A Coulomb centre in an anisotropic trap

(a) A particle in three dimensions has H = p₁² + (1/4)p₂² + (9/4)p₃² − 1/r + x²/4 + y²/16 + z², with ħ = 1 and momenta p₁, p₂, p₃ along x, y, z. Enclose its lowest energy E₀.
(b) As in (a), with H = p₁² + (4/9)p₂² + (9/4)p₃² − 1/r + x²/4 + y²/16 + z².

Bounds are rounded outwards (lower ones down, upper ones up). Gaps and percentages come from the rounded numbers as printed.

(a) Split the coefficient of pᵢ² as sᵢ² + tᵢ². Expanding Σ‖(sᵢ∂ᵢ + κxᵢ/r)ψ‖² ≥ 0 gives Σsᵢ²pᵢ² ≥ (κ/r)Σsᵢ(1 − xᵢ²/r²) − κ², and the last sum is at least that of the two smallest sᵢ, so κ can be set to cancel the Coulomb term. The rest of each kinetic term goes to the trap, as t²p² + w²x² ≥ tw.

All of the kinetic energy: s = (1, 1/2, 3/2) needs κ = 1/(1/2 + 1) = 2/3, so E₀ ≥ −4/9 > −0.445.

One share for all axes: s = (4/5, 2/5, 6/5) leaves t = (3/5, 3/10, 9/10), and needs κ = 1/(2/5 + 4/5) = 5/6, so E₀ ≥ −25/36 + 3/10 + 3/40 + 9/10 = 209/360 > 0.580.

A share for each axis: s = (4/5, 12/25, 9/10) leaves t = (3/5, 7/50, 6/5), and needs κ = 1/(12/25 + 4/5) = 25/32, so E₀ ≥ −625/1024 + 3/10 + 7/200 + 6/5 = 23671/25600 > 0.924.

A radial state sees the averages over the axes, (7/6)(−∇² + V) with V = 3r²/8 − 6/(7r); call the bracket's lowest level ε. The state ψ = e^(−a²r²/2) has ⟨rⁿ⁺²⟩/⟨rⁿ⟩ = (n + 3)/(2a²) and ⟨r⟩ = 2/(√π·a), and kinetic energy 3a²/2. So ⟨−∇² + V⟩ = 3a²/2 + 9/(16a²) − 12a/(7√π), which has a minimum near a = 0.877, and a = 5/6 gives ε ≤ 25/24 + 81/100 − 10/(7√π) < 1.046. Hence, from the unrounded value, E₀ ≤ (7/6)ε ≤ 7777/3600 − 5/(3√π) < 1.220.

So 0.924 ≤ E₀ ≤ 1.220, a gap of 21% of the kinetic energy (1.42). Numerically (uncertified) E₀ ≈ 1.1401. On the same scale the lower bounds −0.445, 0.580 and 0.924 miss it by 112%, 39% and 15%, and the upper by 5.6%.

(b) All of the kinetic energy: s = (1, 2/3, 3/2) needs κ = 1/(2/3 + 1) = 3/5, so E₀ ≥ −9/25 = −0.36.

One share for all axes: s = (4/5, 8/15, 6/5) leaves t = (3/5, 2/5, 9/10), and needs κ = 1/(8/15 + 4/5) = 3/4, so E₀ ≥ −9/16 + 3/10 + 1/10 + 9/10 = 59/80 > 0.737.

A share for each axis: s = (3/5, 8/13, 15/26) leaves t = (4/5, 10/39, 18/13), and needs κ = 1/(15/26 + 3/5) = 130/153, so E₀ ≥ −16900/23409 + 2/5 + 5/78 + 18/13 > 1.126.

A radial state sees the averages over the axes, (133/108)(−∇² + V) with V = 27r²/76 − 108/(133r); call the bracket's lowest level ε. The state ψ = e^(−a²r²/2) has ⟨rⁿ⁺²⟩/⟨rⁿ⟩ = (n + 3)/(2a²) and ⟨r⟩ = 2/(√π·a), and kinetic energy 3a²/2. So ⟨−∇² + V⟩ = 3a²/2 + 81/(152a²) − 216a/(133√π), which has a minimum near a = 0.861, and a = 5/6 gives ε ≤ 25/24 + 729/950 − 180/(133√π) < 1.046. Hence, from the unrounded value, E₀ ≤ (133/108)ε ≤ 144361/64800 − 5/(3√π) < 1.288.

So 1.126 ≤ E₀ ≤ 1.288, a gap of 11% of the kinetic energy (1.41). Numerically (uncertified) E₀ ≈ 1.2487. On the same scale the lower bounds −0.360, 0.737 and 1.126 miss it by 114%, 36% and 8.7%, and the upper by 2.8%.